Ground-state energy of soft matter on a line with the soft-core repulsion 1/(1 + (r/1.4)⁸)

Identical classical particles lie on a line at mean density 1, with the pair energy v(r) = 1/(1 + (r/1.4)⁸). They may coincide. Bound e₀, the infimum of the energy per particle e over all periodic configurations, with any cell and any number of particles in it.

Bounds are rounded outwards (lower ones down, upper ones up). Unless stated otherwise, gaps come from the printed bounds.

Poisson summation gives, for any smooth and rapidly falling radial h,
e = [ĥ(0) − h(0)]/2 + ½ Σ n (v − h)(r) + ½ Σ m ĥ(k),
where n is the mean number of partners at distance r, m ≥ 0 is the Bragg intensity at |k| > 0 (1 for each reciprocal vector of a lattice), and transforms use exp(−2πik·x). The first term is Cohn and Kumar's bound if h ≤ v and ĥ ≥ 0. Numerically v̂(0) = 2.873, and v̂ dips to −0.39 at k = 0.49, so h = v isn't allowed. The evenly spaced crystal has its first Bragg shell at 1.000, and putting that at the dip would take (1.000/0.49) = 2.0 particles per site.

The best trial crystal from a wider scan, and four of its rivals, with each pair on a site costing v(0) = 1. Both v and e use the unrounded r, and e covers all shells, with the tail bounded.
crystal | per site | first three r (n) on other sites | v(r) | e, at most
evenly spaced | 2 | 2 (4), 4 (4), 6 (4) | 0.0545, 0.000225, 8.79×10⁻⁶ | 0.60949
evenly spaced | 1 | 1 (2), 2 (2), 3 (2) | 0.937, 0.0545, 0.00224 | 0.994
evenly spaced | 3 | 3 (6), 6 (6), 9 (6) | 0.00224, 8.79×10⁻⁶, 3.43×10⁻⁷ | 1.007
evenly spaced | 4 | 4 (8), 8 (8), 12 (8) | 0.000225, 8.80×10⁻⁷, 3.4×10⁻⁸ | 1.501
evenly spaced | 5 | 5 (10), 10 (10), 15 (10) | 3.78×10⁻⁵, 1.48×10⁻⁷, 5.8×10⁻⁹ | 2.01

A certificate of degree 3. With x = 0.25πr² and y = πk²/0.25, the transform takes x, x², x³ times e⁻ˣ to 0.5 − y, 0.75 − 3y + y², 1.875 − 11.25y + 7.5y² − y³ times 0.25^(−1/2) e⁻ʸ. So
h = (0.9999 + 0.2243x + 0.12x² − 0.05437x³) e⁻ˣ has
ĥ = 0.25^(−1/2) (1.10010625 + 0.0273625y − 0.287775y² + 0.05437y³) e⁻ʸ.
Interval arithmetic proves h ≤ v and ĥ ≥ 0. It's nearly tight at r = 0 (v = 1.000, h = 0.9999), r = 1.9 (v = 0.07995, h = 0.07991) and k = 0.53 (ĥ = 0.00014). With ĥ(0) = 2.2002 it gives e₀ ≥ 0.6001.

Higher degrees, verified in the same way, with the best of five widths. Gaps are relative to the upper bound. The shells (uncertified) are the first with a weight over 0.001 in the relaxed optimum, the cheapest n, m ≥ 0 that obey Poisson's formula to that degree. No configuration need have them.
degree | x/πr² | r (n) | k (m) | lower bound | gap | seconds (for that width)
3 | 0.25 | 0 (0.9), 1.903 (3.84) | 0.529 (2.03) | 0.60039 | 1.5% | 0.04
7 | 0.12 | 0 (0.91), 1.906 (3.81), 3.813 (3.81) | 0.525 (2) | 0.60253 | 1.1% | 0.07
15 | 0.12 | 0 (0.91), 1.906 (3.81), 3.812 (3.81) | 0.525 (2), 1.049 (2) | 0.60253 | 1.1% | 0.2
Degrees 27 and 41 gave no better verified bound. So 0.60253 ≤ e₀ ≤ 0.60949.

The gap, from unrounded values, shell by shell in the best trial state:
shell | n or m | share of gap
r = 0 | 1 | under 0.1%
r = 2 | 4 | 39.4%
r = 4 | 4 | 36.1%
k = 0.5 | 2 | 13.6%
k = 1 | 2 | 1.0%
k = 1.5 | 2 | under 0.1%
Farther shells supply 9.9%.

The last h also proves e₀ ≥ 1.10253ρ − 0.5 at every density ρ. If no two particles are closer than r₀, h ≤ v is only needed beyond it, and degree 41 gives e ≥ 0.60382 for r₀ = 0.05, e ≥ 0.60764 for r₀ = 0.1 and e ≥ 0.6226 for r₀ = 0.2. So no configuration that keeps all particles 0.2 apart can reach e₀.

The relaxed optimum ignores that particles are indivisible. Its shells, unrounded, give the count X in a random interval of length 1.9 the variance 0.012, but an integer with that mean has at least 0.09. Averaging (X − 1)(X − 2) ≥ 0 gives Yamada's condition Σ n γ(r) ≥ 1.8, where γ is the overlap of two such windows, which ends at r = 1.9. So h + λγ ≤ v adds 0.9λ to the bound. With λ ≈ 0.069 and a new h of degree 15, 0.60392 ≤ e₀ ≤ 0.60949, which closes 20% of the gap. The first shells move to r (n) = 0 (0.94), 1.859 (0.55), 1.95 (3.33), 3.873 (3.87).